Extinction rate of a population with splitting, gap filling and death by isolation

Each site of an infinite chain is empty (0) or holds a particle (1). Strings of adjacent sites change as follows:
1 → 0 at rate 1
010 → 101 at rate 1.5
101 → 111 at rate 0.5
010 → 000 at rate 1.5
Bound the gap α above the empty state: the supremum of the rates at which the mean particle number decays exponentially from every finite start.

Bounds are rounded outwards (lower ones down, upper ones up). Percentages come from the printed bounds.

Let [w] count the occurrences of a pattern w, with * for any site, and let a prime denote the expected rate of change. Empty sites can be eliminated, as in [10] = [1] − [11]. Then
[1]′ = −[1] + 0.5[1*1] − 0.5[111]
[11]′ = −2[11] + 4[1*1] − 4[111] − 1.5[1*11] − 1.5[11*1] + 3[1111]
[1*1]′ = 1.5[1] − 3[11] − 8[1*1] + 7.5[111] + 3[1**1] + 2[1*11] + 2[11*1] − 7[1111] − 1.5[1**11] + 1.5[1*111] − 1.5[11**1] + 1.5[111*1]
[111]′ = 0.5[1*1] − 3.5[111] + 2[1*11] + 2[11*1] − 4[1111] − 3[11*11] + 3[11111]

Lower bounds. These equations need not close. It is enough to find a combination F, at least a multiple of the particle number, with F′ ≤ −γF in every finite configuration; then α ≥ γ.
- F = [1] has F′ = −[1] + 0.5[1*1] − 0.5[111]. On the configurations 1, 11, 101, 111, 1001, 1011, 1101, 1111, −F′/F is 1.00, 1.00, 0.75, 1.00, 1.00, 0.83, 0.83, 1.00. In general −F′ − 0.5F = 0.5[11] + 0.5[001] ≥ 0, so α ≥ 0.5.
- F = 15[1] − [11] = 14[1] + [01] has F′ = −15[1] + 2[11] + 3.5[1*1] − 3.5[111] + 1.5[1*11] + 1.5[11*1] − 3[1111]. On the configurations 1, 11, 101, 111, 1001, 1011, 1101, 1111, −F′/F is 1.00, 0.97, 0.88, 0.95, 1.00, 0.86, 0.86, 0.95. In general −F′ − 0.74F = 0.02[1] + 3.88[001] + 2.62[111] + 1.5[0011] + 0.38[0101] + 1.12[1100] ≥ 0, so α ≥ 0.74.
- F = 50[1] − [11] + 2[1*1] − 5[111] = 46[1] + 4[01] + 3[011] + 2[101] has F′ = −47[1] − 4[11] + 2.5[1*1] + 11.5[111] + 6[1**1] − 4.5[1*11] − 4.5[11*1] + 3[1111] − 3[1**11] + 3[1*111] − 3[11**1] + 15[11*11] + 3[111*1] − 15[11111]. On the configurations 1, 11, 101, 111, 1001, 1011, 1101, 1111, −F′/F is 0.94, 0.99, 0.90, 0.93, 0.88, 0.93, 0.93, 0.90. In general −F′ − 0.8F = 0.2[1] + 0.8[01] + 1.5[011] + 13.5[0011] + 1.9[0101] + 2.6[1100] + 3[00010] + 3[01000] + 9[01011] ≥ 0, so α ≥ 0.8.

Upper bounds. Ending the process once its particles span more than 3 sites only speeds the decay. The shapes 1, 11, 101, 111 then have the generator G = [[−4,0,1.5,0], [2,−2,0,0], [5,0,−8.5,0.5], [0,2,1,−3]]. The vector f = (3, 22, 5, 38) has −Gf = (4.5, 38, 8.5, 65) ≤ 1.73f, so α ≤ 1.73. Widths 2, 4, 6, 9, 12 with f optimized give 2.00, 1.24, 1.000, 0.9489, 0.9433 (the last in 4 s).

An F with F′ ≥ −γF likewise gives α ≤ γ. Linear programs over the patterns up to each length, verified in integers, give:
length | α ≥ | α ≤ | seconds
1 | 0.500 | 1.000 | 0.2
2 | 0.742 | 1.000 | 0.2
3 | 0.823 | 0.960 | 0.2
4 | 0.872 | 0.9465 | 0.3
5 | 0.923 | 0.9439 | 0.4
6 | 0.9339 | 0.9432 | 0.8
8 | 0.9411 | 0.9427 | 13

So 0.9411 ≤ α ≤ 0.9427, a width of 0.17% of the upper bound. Counts of single sites reach 53% of the upper bound.